Local-energy lower bounds in the Pᵉ sector of charges −1, −1, +2 with masses 2, 1, 1

Particles 1, 2 and 3 have charges −1, −1, +2 and masses 2, 1, 1, and move in continuous space. With ħ = 1,
H = p₁²/4 + p₂²/2 + p₃²/2 − 2/r₁ − 2/r₂ + 1/r₁₂,
where r₁ and r₂ are measured from particle 3 and p₃ = −p₁ − p₂.
The Pᵉ sector has L = 1 and even parity. It has no s orbitals, so its continuum starts at E∞ = −1/3, the 2p energy of the pair (1, 3), whose reduced mass is 2/3. Bound the bottom E₁ of its spectrum from below without knowing any higher level, with gaps relative to the binding energy B = E∞ − E₁.

Bounds and the final range are rounded outwards (lower ends down, upper ends up). Gaps come from the printed numbers.

Barta's inequality. Every function of the sector with L_z = 1 is A times a function of r₁, r₂, r₁₂, with wⱼ = xⱼ + iyⱼ and A = w₁z₂ − z₁w₂. Take φ = N exp(−S) with N = A, which needn't be normalizable. Writing ψ = φf gives ⟨H⟩ = ∫ |φ|² Σᵢ|∇ᵢf|²/(2mᵢ) + ⟨Hφ/φ⟩, so E₁ is at least the infimum of the local energy Hφ/φ = V + Σᵢ(ΔᵢS − |∇ᵢS|² + 2∇ᵢS·∇ᵢN/N)/(2mᵢ), as the kinetic energy annihilates N. The poles of the potential V cancel if S's slope in each distance is exactly that pair's reduced mass times its attraction, divided by 1 plus the order of N's zero where that pair meets, here (2/3) × 2/2, 0.5 × 2/2 and −(2/3) × 1/2. That gives S₀ = (2/3)r₁ + 0.5r₂ − (1/3)r₁₂ and, with θᵢ the angle at particle i,
Hφ/φ = −2/3 + (1/9) cos θ₁ + (1/6) cos θ₂ − (1/3) cos θ₃.
This is least on a straight line, since a stationary triangle would need all three cosines' coefficients to share a strict sign. With particle 1, 2 or 3 in the middle it is −17/18, −19/18 or −1/18, so E₁ ≥ −19/18. Dropping the repulsion and p₃² gives −1.5, which is worse. From above, 140 Hylleraas terms give E₁ ≤ −0.43134, which sets the scale B ≈ 0.09801.

Cubic corrections. Take S = S₀ + P/(ℓ² + r₁² + r₂²) with ℓ = 5, where the cubic P leaves those slopes unchanged wherever two particles meet. Hφ/φ is concave in P, so the best P solves a convex problem. Its terms were dropped one at a time, always the one least missed on a sample of triangles. The table admits them in the reverse order, and gives the best bound so far:
term added | E₁ ≥ | gap/B
r₁₂² | −19/18 | 6.4
r₁(r₂² − r₁₂²) | −0.946 | 5.3
r₂³ | −0.821 | 4.0
r₁³ | −0.765 | 3.4
r₂(r₁² − r₁₂²) | −0.754 | 3.3
[r₁r₂(r₁ + r₂ − r₁₂) + r₁₂(r₁² + r₂²)/2] | −0.748 | 3.2
r₁₂³ | −0.598 | 1.7
r₂² | −0.582 | 1.5
r₁² | −0.559 | 1.3
r₁₂(r₁² − r₂²) | −0.558 | 1.3
With all the terms, ℓ = 2 gives −0.599, ℓ = 10 gives −0.572 and ℓ = 30 gives −0.79.

Certificates. Clearing denominators turns Hφ/φ − E into a polynomial of degree 11, and its Bernstein coefficients are checked to be nonnegative on boxes of size and shape that cover all triangles, however large. With P's coefficients rounded, which can cost a little,
P = 1.5r₁₂² − 0.15r₂³ − 0.13r₁(r₂² − r₁₂²) proves E₁ ≥ −0.827;
P = 1.64r₁₂² − 0.436r₁³ − 0.42r₂³ − 0.337r₁₂³ − 0.496r₁(r₂² − r₁₂²) − 0.483r₂(r₁² − r₁₂²) + 0.598[r₁r₂(r₁ + r₂ − r₁₂) + r₁₂(r₁² + r₂²)/2] proves E₁ ≥ −0.599;
P = 1.44r₁² + 1.28r₂² + 1.24r₁₂² − 0.41r₁³ − 0.404r₂³ − 0.232r₁₂³ − 0.363r₁(r₂² − r₁₂²) − 0.39r₂(r₁² − r₁₂²) + 0.429[r₁r₂(r₁ + r₂ − r₁₂) + r₁₂(r₁² + r₂²)/2] proves E₁ ≥ −0.56. On a few triangles, the local energy of S₀ compares as follows with that for the last P, whose three parts use the unrounded slopes:
r₁, r₂, r₁₂ | Hφ/φ for S₀ | S's three slopes | V | terms linear in S | quadratic term | Hφ/φ
2, 4, 6 | −0.06 | 0.737, 0.427, 0.0692 | −1.333 | 1.460 | −0.334 | −0.207
2, 10, 12 | −0.06 | 0.738, 0.115, 0.0875 | −1.117 | 1.161 | −0.385 | −0.341
4, 2, 2 | −1.06 | 0.517, 0.511, −0.0675 | −1.00 | 1.29 | −0.75 | −0.46
4, 6, 8 | −0.36 | 0.587, 0.233, 0.145 | −0.71 | 0.51 | −0.35 | −0.55
4, 20, 20 | −0.53 | 0.706, 0.0357, 0.112 | −0.55 | 0.54 | −0.39 | −0.40
6, 8, 10 | −0.47 | 0.502, 0.173, 0.163 | −0.48 | 0.29 | −0.29 | −0.48
8, 10, 2 | −0.94 | 0.566, 0.240, −0.173 | 0.05 | 0.07 | −0.46 | −0.34
10, 4, 8 | −0.83 | 0.229, 0.487, 0.135 | −0.575 | 0.583 | −0.357 | −0.349

What holds the cubic bound down at ℓ = 5. The dual optimum (uncertified) is a distribution over the triangles where Hφ/φ is least. Each row merges nearby triangles and shows the heaviest:
weight | r₁, r₂, r₁₂
62% | 3.84, 4.81, 6.52
16% | infinitely large, as 1.00 : 1.00 : ≈ 0 (flat)
11% | 2.35, 2.35, ≈ 0 (flat)
6% | ≈ 0, 4.44, 4.44 (flat)
3% | 4.95, ≈ 0, 4.95 (flat)
2% | infinitely large, as 1.00 : ≈ 0 : 1.00 (flat)
< 1% | all others

Higher degrees. Take S = S₀ + P/(ℓ² + r₁² + r₂²)ⁿ, with P of degree 2n + 1 and ℓ from a coarse scan:
n | coefficients | ℓ | E₁ ≥ | gap/B | seconds
1 | 10 | 5 | −0.558 | 1.3 | 1
2 | 40 | 5 | −0.4435 | 0.12 | 8
3 | 98 | 5 | −0.43285 | 0.015 | 70
So −0.43285 ≤ E₁ ≤ −0.43134. The binding energy lies between 0.09800 and 0.09952.